Density-matrix conditions for an open sawtooth chain of 5 triangles in the attractive Hubbard model

The 11 sites have one orbital each, and the 15 bonds are 1–2–3–4–5–6, 1–7, 2–7, 2–8, 3–8, 3–9, 4–9, 4–10, 5–10, 5–11 and 6–11. The Hamiltonian is H = −t Σ hᵢⱼ + U Σ nᵢ↑nᵢ↓, where hᵢⱼ = Σσ (c†ᵢσ cⱼσ + h.c.) hops along a bond. Here t = −1 and U = −6, so energies are in units of |t|.

We bound E₀, the lowest energy of this finite lattice model with nine electrons and any spin, by minimizing ⟨H⟩ under conditions that every two-electron density matrix obeys. The dual solutions are verified in interval arithmetic.

Bounds are rounded outwards (lower ones down, upper ones up). Gaps, gains and their percentages come from the printed numbers.

The one-electron levels are −1.872, −1.594, −1.370, −1.265, −1 (twice), 0.201, 0.797, 1.631, 2.446 and 3.027, so nine free electrons leave an open shell, with one in the two orbitals at −1. The best determinant found gives E₀ ≤ −29.097 and a Lanczos vector of spin 1/2 over 152,460 determinants gives E₀ ≤ −30.523, a correlation energy of 1.426.

Averaged over spin rotations and the eight permutations of the sites that preserve H, the one- and two-electron density matrices have 1046 distinct entries, which fix ⟨H⟩ and are tied by ⟨Σnᵢ⟩ = 9 and ⟨c†c(Σnᵢ − 9)⟩ = 0. Condition D asks for ⟨A†A⟩ ≥ 0 for every combination A of products cc, which gives blocks of 66 singlet and 55 triplet pairs. Alone, it lets all 36 electron pairs take the ground state of two electrons with the one-body terms divided by 8. That energy is at least −6.0326 for a singlet and −0.4333 for a triplet, so E₀ ≥ 36×(−6.0326) = −217.1736. This puts 2.72 electrons in one orbital.

Q does the same for c†c†, and G for c†c less a constant, with 121 charge and 121 spin operators. T1 and T2 ask for ⟨A†A + AA†⟩ ≥ 0 with A made of ccc or of c†cc, in which three-electron terms cancel. Here their terms lie on at most two sites or on one of the 21 connected triples. Symmetry splits the blocks further.

conditions | largest block | seconds | E₀ ≥ | gap/correlation energy
DQ | 27 | 1.2 | −217.002 | 13077%
DG | 43 | 2.6 | −32.727 | 155%
DQG | 43 | 3.0 | −32.696 | 152%
DQG + T1 | 54 | 3.4 | −32.646 | 149%
DQG + T2 terms within a bond | 43 | 3.2 | −32.651 | 149%
DQG + T2 terms on any two sites | 119 | 4.3 | −32.463 | 136%
DQG + T1 + T2 | 167 | 10 | −32.323 | 126%
DQG at Sᶻ = ½, without the spin average | 85 | 30 | −31.540 | 71%

The optima found violate the missing conditions by these lowest eigenvalues, for A with a unit vector of coefficients over distinct products of spin orbitals.

optimum | Q (singlet, triplet) | G (charge, spin) | T1 (spin ½, 3/2) | T2 (spin ½, 3/2)
D | −1.5, −1.5 | −8.8, −9.5 | −2.2, −2.1 | −9.5, −9.5
DQ | imposed | −3.5, −3.5 | −0.45, −0.38 | −3.5, −3.5
DG | −0.13, −0.0070 | imposed | −0.13, −0.024 | −0.11, −0.058
DQG | imposed | imposed | −0.055, −0.012 | −0.070, −0.056
DQG + T1 | imposed | imposed | imposed | −0.061, −0.051

A most violated T2 operator at the DQG optimum has 5%, 75% and 20% of its weight on one, two and three sites. Of the 0.373 that T1 and T2 gain together, T1 alone brings 13% and T2 within bonds 12%. Taking one block out of DQG lowers its unrounded bound by 183.887 for G's spin block, 0.157 for D's singlets, 0.047 for G's charge block, 0.030 for Q's singlets and 0.002 for D's triplets, and by under 0.001 for Q's triplets. Some of the uncertified optimal moments compare with the symmetry-averaged trial state's as follows.

moment | DQ | DQG | all five | trial state
⟨n₁⟩ | 0.740 | 0.482 | 0.570 | 0.672
⟨n₂⟩ | 0.907 | 1.242 | 1.203 | 1.302
⟨n₃⟩ | 0.894 | 1.186 | 1.172 | 1.179
⟨n₈⟩ | 0.832 | 0.727 | 0.648 | 0.521
⟨n₉⟩ | 0.774 | 0.762 | 0.674 | 0.310
⟨n₁↑n₁↓⟩ | 2.951 | 0.209 | 0.249 | 0.285
⟨n₂↑n₂↓⟩ | 3.607 | 0.545 | 0.521 | 0.537
⟨n₃↑n₃↓⟩ | 3.554 | 0.512 | 0.497 | 0.432
⟨n₈↑n₈↓⟩ | 3.318 | 0.306 | 0.268 | 0.171
⟨n₉↑n₉↓⟩ | 3.084 | 0.323 | 0.281 | 0.064
⟨h₁₂⟩ | −0.126 | −0.598 | −0.593 | −0.620
⟨h₁₇⟩ | −0.115 | −0.302 | −0.410 | −0.549
⟨h₂₃⟩ | −0.130 | −0.622 | −0.601 | −0.692
⟨h₂₈⟩ | −0.135 | −0.761 | −0.699 | −0.719
⟨h₃₄⟩ | −0.131 | −0.621 | −0.607 | −0.832
⟨S₁·S₂⟩ | −0.008 | −0.023 | −0.026 | −0.027
⟨S₁·S₇⟩ | −0.007 | −0.015 | −0.021 | −0.031
⟨S₂·S₃⟩ | −0.007 | −0.022 | −0.026 | −0.026
⟨S₂·S₈⟩ | −0.008 | −0.035 | −0.034 | −0.032
natural occupation 4 | 0.926 | 1.472 | 1.376 | 1.005
natural occupation 5 | 0.798 | 0.633 | 0.775 | 0.946
natural occupation 6 | 0.798 | 0.633 | 0.775 | 0.946

As the electron number N varies, the first three rungs give these lower bounds.

N | best determinant | trial spin | E₀ ≤ | DQ | DG | DQG | last gap/correlation energy
5 | −15.993 | 1/2 | −16.747 | −61.208 | −18.571 | −18.568 | 242%
6 | −20.996 | 0 | −21.905 | −91.143 | −22.179 | −22.169 | 29%
7 | −22.784 | 1/2 | −23.818 | −127.089 | −25.745 | −25.728 | 185%
8 | −27.461 | 0 | −28.799 | −169.042 | −29.263 | −29.239 | 33%
9 | −29.097 | 1/2 | −30.523 | −217.002 | −32.727 | −32.696 | 152%
10 | −33.705 | 0 | −35.478 | −270.964 | −36.143 | −36.112 | 36%
11 | −35.377 | 1/2 | −37.215 | −330.001 | −39.510 | −39.477 | 123%